Bosons with attraction between neighbours on the dice lattice at filling 1/2

Each site of the infinite dice lattice (a triangular array of A sites, with a B site in every triangle joined to its corners) holds any number of bosons, n = b†b. An A site (1/3 of all) has 6 neighbours, and a B site has 3 neighbours.
H = −Σ_⟨ij⟩ K_ij − ½ Σ_⟨ij⟩ n_i n_j + Σ u_i, with K_ij = b_i†b_j + h.c. and u = 10n(n − 1).
Bound e, the lowest energy per site at mean density ⟨n⟩ = 1/2.

Bounds and percentage ranges are rounded outwards (lower ends down, upper ends up). Gaps and other percentages come from the printed numbers.

Anderson's bound writes H as a sum of overlapping cluster Hamiltonians h, each at least its lowest level. A chemical potential handles the density: replacing u by v = u + n shifts e by 0.5. Each h conserves N = Σ n, so small N can be diagonalized (levels at or near the minimum are rounded down, to certified floors). For the tail of large N, h is bounded by a sum of one-site floors, since ±K_ij ≤ n_i + n_j, and 2n_i n_j ≤ n_i² + n_j².
A bond, from A to B, has h = −K₁₂ − ½n₁n₂ + (1/6)v₁ + (1/3)v₂. On |0, 2⟩, |1, 1⟩, |2, 0⟩ it is [22/3, −√2, 0; −√2, 0, −√2; 0, −√2, 11/3]. For N = 0…2 the lowest levels are 0, −0.7535, −0.706. For whole n the floor is (17/12)n² − 2.5n ≥ 2n − 10/3 on A and (37/12)n² − 4n ≥ 2n − 35/12 on B, so h ≥ 2N − 6.25, which is at least −0.25 from N = 3 on. So e ≥ −0.5 + 2 × (−0.7535) ≥ −2.007.

For the star of bonds around an A site, let h be 0.99u + 1.68n at the centre, plus the mean of 1.98u + 3.38n − 5.94K − 2.94n n_centre over its 6 neighbours. For N = 0…8 the lowest levels are 0, −1.367, −2.025, −2.3228, −2.321, −2.008, −1.31, 0.032, 4.761. For whole n the floor is 8.43n² − 14.16n ≥ 6n − 11.73 on the centre and 3.055n² − (559/150)n ≥ 6n − 217/30 on each of 6 tips, so h ≥ 6N − 55.13, which is at least −1.13 from N = 9 on.
For the star of bonds around a B site, let h be 0.01u + 0.02n at the centre, plus the mean of 0.005u + 0.015n − 0.03K − 0.03n n_centre over its 3 neighbours. For N = 0…7 the lowest levels are 0, −0.006, −0.011, −0.0122, −0.01, 0.011, 0.038, 0.07. For whole n the floor is 0.085n² − 0.11n ≥ 0.03n − 0.055 on the centre and (7/600)n² − (13/600)n ≥ 0.03n − 17/300 on each of 3 tips, so h ≥ 0.03N − 0.225, which is at least 0.015 from N = 8 on.
The stars add up to H with u replaced by u + 1.71n, so e ≥ −0.855 + 1/3 × (−2.3228) + 2/3 × (−0.0122) ≥ −1.638.

Trial states bound e from above. The best Gutzwiller product of one-site states that was found has probabilities P(0), P(1), … ≈ 0.437, 0.541, 0.022, <0.001, … with |⟨b⟩| = 0.65 on A, and 0.550, 0.444, 0.006, <0.001, … with |⟨b⟩| = 0.57 on B. From its unrounded amplitudes, on-site energy 0.2373, neighbours' interaction −0.2679 and hopping −1.469 give e ≤ −1.499. Products of clusters of 2 and 1 sites, holding 1/6 of the bonds, give −1.506. Those of 4 sites, holding 5/12 of the bonds, give −1.517.

In the table, a cluster's bonds first have equal weights within a class, each with its share of its ends. Then each u, n, K_ij and n_i n_j gets its own weight. The chemical potential is optimized for every entry. Sectors up to the listed N (lower for a row's smaller clusters) are certified one by one, on symmetric states, which hold the lowest level by Perron–Frobenius. A double star is a bond and every bond that touches it. 'With all neighbours' adds every adjacent site, and all bonds among them. Gaps from the reweighted bounds to −1.517 are relative to T = 1.49, the size of the hopping energy in the cluster product.
clusters | sites | N ≤ | states in the largest sector | e ≥ (equal) | e ≥ (reweighted) | gap | seconds
bonds | 2 | 24 | 25 | −2.005 | −2.005 | 33% | 0.08
4-rings | 4 | 6 | 30 | −1.742 | −1.742 | 15% | 0.04
two 4-rings on one bond | 6 | 9 | 1036 | −1.676 | −1.667 | 10% | 0.4
stars | 7, 4 | 12 | 227 | −1.663 | −1.636 | 8.0% | 0.4
double stars | 9 | 13 | 6054 | −1.630 | −1.616 | 6.6% | 1
bonds with all neighbours | 9 | 13 | 31985 | −1.627 | −1.614 | 6.5% | 9

Once averaged over the lattice's symmetries, a state has the same ⟨n⟩, ⟨u⟩ and ⟨K⟩ throughout each class, and reweighting exploits that. The optimum of the equally weighted bonds with all neighbours has these uncertified averages:
part | averages | its best share of the class's u or K
α: 1 A site of degree 6 | ⟨n⟩ = 0.60, ⟨u⟩ = 0.41 | 0.75
β: 1 B site of degree 3 | ⟨n⟩ = 0.45, ⟨u⟩ = 0.11 | 0.42
γ: 3 B sites of degree 1 | ⟨n⟩ = 0.44, ⟨u⟩ = 0.10 | 0.27
δ: 2 B sites of degree 2 | ⟨n⟩ = 0.45, ⟨u⟩ = 0.11 | 0.31
ε: 2 A sites of degree 2 | ⟨n⟩ = 0.61, ⟨u⟩ = 0.38 | 0.25
1 bond α–β | ⟨K⟩ = 0.76 | 0.24
3 bonds α–γ | ⟨K⟩ = 0.80 | 0.27
2 bonds α–δ | ⟨K⟩ = 0.77 | 0.22
2 bonds β–ε | ⟨K⟩ = 0.81 | 0.18
2 bonds δ–ε | ⟨K⟩ = 0.86 | 0.09
After reweighting, ⟨u⟩ = 0.41 on A sites, ⟨u⟩ = 0.11 on B sites and ⟨K⟩ = 0.80 on bonds. Leaving the weights of n, of u or of the bonds unoptimized gives −1.615, −1.616 or −1.627. With all weights free, also making equivalent sites agree on every P(n) up to n = 4 adds nothing visible. At the reweighted optimum (−1.614) the 9-site cluster has N = 4 and 5 with weights 0.50 and 0.50. Thus −1.614 ≤ e ≤ −1.517, and the Gutzwiller bound is too high by 1.2% to 7.8% of T.

With the hopping scaled by s, using reweighted double stars:
s | e ≥ | Gutzwiller e ≤ | its largest |⟨b⟩|
1/4 | −0.536 | −0.529 | 0.53
1/2 | −0.866 | −0.821 | 0.58
3/4 | −1.228 | −1.145 | 0.61
5/4 | −2.024 | −1.879 | 0.67
3/2 | −2.451 | −2.280 | 0.69
2 | −3.345 | −3.134 | 0.73
As e is concave in s, the true hopping energy at s = 1 is at least (−3.345 + 1.517)/1 = −1.828 and at most (−1.517 + 0.536)/0.75 = −1.308.